Bounds on the charge dispersion of a superconducting island with Josephson energy −15 cos φ − cos 3φ

A superconducting island has H = 4(n − g)² + V in units of its charging energy e²/2C, with V = −15 cos φ − cos 3φ. The phase φ has period 2π, and n = −i d/dφ counts Cooper pairs, with no cut-off. The offset charge is g. V has a local minimum of −16.0 at φ = 0; a local maximum of 16.0 at φ = π. Bound the charge dispersion, Δ, which is the ground energy at g = ½ minus that at g = 0.

Bounds, including derived ones, are rounded outwards (lower ones down, upper ones up). Percentages and the relative width of Δ's interval come from the printed numbers.

Gauging g away makes ψ periodic at g = 0 and antiperiodic at g = ½. Let E₀ be the lowest periodic level, and E₊ and E₋ the lowest even and odd antiperiodic ones, so that Δ = min(E₊, E₋) − E₀. In z = cos φ, V = −4z³ − 12z. Each of these states has the sign of a known function G, so μₜ = ∫zᵗ Gψ dφ are moments of a positive measure (Handy and Bessis). Write (H − E)Gh = GR, with primes for d/dz. Then ∫GRψ = 0 for h = zᵗ is their recursion, and their Hankel minors are nonnegative.
For E₀, with G = 1 and μ₀ = 1:
  R = (4z² − 4)h″ + 4zh′ + (−4z³ − 12z − E)h
  −4μₜ₊₃ − 12μₜ₊₁ + [4t² − E]μₜ − 4t(t − 1)μₜ₋₂ = 0
  μ₃ = −0.25E − 3μ₁
  μ₄ = μ₁ − 0.25Eμ₁ − 3μ₂
  μ₅ = −2 + 0.75E + 9μ₁ + 4μ₂ − 0.25Eμ₂
  μ₂μ₄ − μ₃² = (−E² − 24Eμ₁ − 144μ₁² + 16μ₁μ₂ − 4Eμ₁μ₂ − 48μ₂²)/16 ≥ 0
For E₊, with G = cos(φ/2) and μ₀ = 1:
  R = (4z² − 4)h″ + (8z − 4)h′ + (−4z³ − 12z + 1 − E)h
  −4μₜ₊₃ − 12μₜ₊₁ + [(2t + 1)² − E]μₜ − 4tμₜ₋₁ − 4t(t − 1)μₜ₋₂ = 0
  μ₃ = 0.25 − 0.25E − 3μ₁
  μ₄ = −1 + 2.25μ₁ − 0.25Eμ₁ − 3μ₂
  μ₅ = −2.75 + 0.75E + 7μ₁ + 6.25μ₂ − 0.25Eμ₂
  μ₂μ₄ − μ₃² = (−1 + 2E − E² + 24μ₁ − 24Eμ₁ − 16μ₂ − 144μ₁² + 36μ₁μ₂ − 4Eμ₁μ₂ − 48μ₂²)/16 ≥ 0
For E₋, with G = sin(φ/2) and μ₀ = 1:
  R = (4z² − 4)h″ + (8z + 4)h′ + (−4z³ − 12z + 1 − E)h
  −4μₜ₊₃ − 12μₜ₊₁ + [(2t + 1)² − E]μₜ + 4tμₜ₋₁ − 4t(t − 1)μₜ₋₂ = 0
  μ₃ = 0.25 − 0.25E − 3μ₁
  μ₄ = 1 + 2.25μ₁ − 0.25Eμ₁ − 3μ₂
  μ₅ = −2.75 + 0.75E + 11μ₁ + 6.25μ₂ − 0.25Eμ₂
  μ₂μ₄ − μ₃² = (−1 + 2E − E² + 24μ₁ − 24Eμ₁ + 16μ₂ − 144μ₁² + 36μ₁μ₂ − 4Eμ₁μ₂ − 48μ₂²)/16 ≥ 0

An h with R > 0 contradicts this, and so excludes E. For G = 1 and E = −9.2,
  h = −z³ − z² − 2z − 0.6
  h′ = −3z² − 2z − 2
  h″ = −6z − 2
  R = 4z⁶ + 4z⁵ + 20z⁴ − 30.8z³ − 1.2z² + 4.8z + 2.48
R is positive for −1 < z < 1, with minimum 0.33 at z ≈ 0.792. Here h changes sign at z ≈ −0.338. Kept only where h < 0, so that hR < 0, the test function is a trial state of energy below E, so E₀ < −9.2.
For G = cos(φ/2) and E = −9.976,
  h = z⁷ + 60z⁶ + 200z⁵ + 540z⁴ + 1370z³ + 3320z² + 6070z + 4636
  h′ = 7z⁶ + 360z⁵ + 1000z⁴ + 2160z³ + 4110z² + 6640z + 6070
  h″ = 42z⁵ + 1800z⁴ + 4000z³ + 6480z² + 8220z + 6640
  R = −4z¹⁰ − 240z⁹ − 812z⁸ − 2645.024z⁷ + 2830.56z⁶ + 4827.2z⁵ − 2792.96z⁴ − 2226.88z³ + 920.32z² + 112.32z + 44.736
R is positive for −1 < z < 1, with minimum 8.4 at z ≈ 0.674. As h > 0 too, the local energy E + R/h exceeds E, and E₊ > −9.976 (Barta).
The table has the best bounds found as more moments are used, each with an exactly checked h. Diagonalization guides the search for E.

moments up to | E₀ | E₊ | E₋ | Δ | seconds
z⁴ | [−14.2, 0.1] | [−13.4, −5.4] | [−9.5, 7.6] | ≤ 8.8 | 0.1
z⁶ | [−10.6, −9.4] | [−10.30, −9.71] | [−0.8, 1.1] | ≤ 0.89 | 0.1
z⁸ | [−9.998, −9.949] | [−9.984, −9.962] | [0.344, 0.423] | ≤ 0.036 | 0.1
z¹⁰ | [−9.9741, −9.9727] | [−9.97203, −9.97154] | [0.3897, 0.3919] | [0.00067, 0.00256] | 0.1
z¹² | [−9.973446, −9.973423] | [−9.9717654, −9.9717578] | [0.390926, 0.390961] | [0.0016576, 0.0016882] | 0.2
z¹⁶ | [−9.97343449, −9.97343447] | [−9.97176125, −9.97176124] | [0.39094520, 0.39094522] | [0.00167322, 0.00167325] | 0.3

The last interval for Δ has a width of 1.8×10⁻⁵ times its midpoint. At g = ½ the ground state is even about φ = 0 in this gauge, and the first excitation energy lies in [10.36270644, 10.36270647].

The same method gives Δ as the capacitance is scaled, with V and the unit of energy kept. The factor 3 was not tried, as diagonalization gives too small a Δ there. The semiclassical estimate is 2ω exp(−S)/√(eπ), where ω is a well's harmonic quantum and S the action under the barrier at ω/2 above the minimum.

factor | Δ | ω | S | estimate | against the nearer bound
0.5 | [0.0504503, 0.0504565] | 19.60 | 4.906 | 0.0993 | 97% above
1 | [0.00167322, 0.00167325] | 13.86 | 8.132 | 0.00279 | 67% above
2 | [0.000013430, 0.000013441] | 9.798 | 12.745 | 1.96×10⁻⁵ | 46% above